8 to 21 fermions held together by a Yukawa potential

N identical fermions move in the three-dimensional continuum at zero total momentum, with H = Σpᵢ²/2m + Σv(rᵢⱼ) over all pairs and v(r) = −exp(−0.05r)/r. Units are ħ = m = 1. They have two spin states. Bound the bottom E of the spectrum when these hold 4 + 4, 10 + 8 or 20 + 1 particles.

Bounds are rounded outwards (lower ones down, upper ones up), with each boson energy in the summary rounded up. Gaps come from the printed numbers.

Pairs. At zero total momentum H is the sum over pairs of ap² + v with a = 2/N (Hall–Post), so an even pair is above that operator's lowest even level, and an odd pair above its lowest odd one (0 if there is none). Even pairs outnumber odd ones by at most Σ(column − row) over the Young diagram whose columns are the spin populations.
Stars. H is also half the sum, over each choice of a central particle, of the others moving independently around it in ap² + v with a = 1/(N − 1) (Lévy-Leblond). They must fill its levels by Pauli's rule. Let Fₙ be the sum of the lowest n states; labels such as 1p count the levels within a partial wave. A spin state with n particles then contributes [(N − n)Fₙ + nFₙ₋₁]/2.
Upper bounds come from determinants of oscillator orbitals, the lowest being exp(−r²/2s), filled in the order x, y, z, xx, xy, xz, yy, …. With Q quanta, their internal kinetic energy is (Q + (3/2)(N − 1))/2s, and their potential energy is a sum of Talmi integrals Iₖ, the means of v in the densities r²ᵏ exp(−r²/2s). As v is concave in r², any tangent α + λr² lies above it, and that solvable problem bounds E from the same side (envelope theory).

N = 4 + 4. At a = 1/4 the even and odd levels are at least −0.9510 and −0.2030. The diagram gives −8, so at least 18 of the 28 pairs are odd, and E ≥ 10 × (−0.9510) + 18 × (−0.2030) ≥ −13.17. At a = 1/7 the lowest states are at or above −1.7006 (1s), −0.3896 (2s) and −0.3893 (1p ×3), so E ≥ 4 F₄ + 4 F₃ = 4 × (−2.8688) + 4 × (−2.4795) ≥ −21.40. The determinant has Q = 6 and ⟨H⟩ = 8.25/s + (31/4)I₀ + (33/2)I₁ + (15/4)I₂. At s = 1, I₀, I₁, … ≈ −0.7498, −0.4845, −0.3786, so ⟨H⟩ ≈ 8.25 − 15.22 and E ≤ −6.97. The tangent at r = 2.8 has α ≈ −0.4875 and λ ≈ 0.02257, so E ≤ 28α + 16.5√(16λ) ≤ −3.73.

N = 10 + 8. At a = 1/9 the even and odd levels are at least −2.201 and −0.514. The diagram gives −65, so at least 109 of the 153 pairs are odd, and E ≥ 44 × (−2.201) + 109 × (−0.514) ≥ −152.9. At a = 1/17 the lowest states are at or above −4.201 (1s), −1.014 (2s, 1p ×3), −0.425 (3s, 2p ×3) and −0.424 (1d ×5), so E ≥ 4 F₁₀ + 5 F₉ + 5 F₈ + 4 F₇ = 4 × (−10.381) + 5 × (−9.957) + 5 × (−9.532) + 4 × (−9.107) ≥ −175.4. The determinant has Q = 26 and ⟨H⟩ = 25.75/s + (805/32)I₀ + (1415/16)I₁ − (35/2)I₂ + (753/16)I₃ + (315/32)I₄. At s = 0.416, I₀, I₁, … ≈ −1.1883285, −0.77638461, −0.61176854, −0.51779311, −0.45520266, so ⟨H⟩ ≈ 61.89904 − 116.69899 and E ≤ −54.7. The tangent at r = 2.05 has α ≈ −0.6830 and λ ≈ 0.05775, so E ≤ 153α + 51.5√(36λ) ≤ −30.2.

N = 20 + 1. At a = 2/21 the even and odd levels are at least −2.576 and −0.608. The diagram gives −189, so on average at least 199.5 of the 210 pairs are odd, and E ≥ 10.5 × (−2.576) + 199.5 × (−0.608) ≥ −148.4. At a = 1/20 the lowest states are at or above −4.951 (1s), −1.201 (2s, 1p ×3), −0.508 (3s, 2p ×3), −0.507 (1d ×5) and −0.266 (4s, 3p ×3, 2d ×5), so E ≥ 0.5 F₂₀ + 10 F₁₉ + 10 F₁ = 0.5 × (−15.918) + 10 × (−15.652) + 10 × (−4.951) ≥ −214.0. The determinant has Q = 45 and ⟨H⟩ = 37.5/s + (105/16)I₀ + (5355/32)I₁ − (2835/16)I₂ + (2415/8)I₃ − (1575/8)I₄ + (3465/32)I₅. At s = 0.602, I₀, I₁, … ≈ −0.9799, −0.6376, −0.5008, −0.4228, −0.3709, −0.3332, so ⟨H⟩ ≈ 62.29 − 115.08 and E ≤ −52.7. The tangent at r = 2.7 has α ≈ −0.5072 and λ ≈ 0.02519, so E ≤ 210α + 75√(42λ) ≤ −29.3.

Summary. The first bound puts every pair in the even level. The gap is between the best lower bound and the upper one, relative to the size of the lower bound.
N | no Pauli rule | parity | stars | upper bound | gap
4 + 4 | −26.63 | −13.17 | −21.40 | −6.97 | 47% (parity)
10 + 8 | −336.8 | −152.9 | −175.4 | −54.7 | 64% (parity)
20 + 1 | −541.0 | −148.4 | −214.0 | −52.7 | 64% (parity)
Subtracting the energy of a Gaussian state of as many bosons proves that antisymmetry costs at least −13.17 + 22.39 = 9.22 for N = 8, −152.9 + 284.6 = 131.7 for N = 18 and −148.4 + 457.4 = 309.0 for N = 21.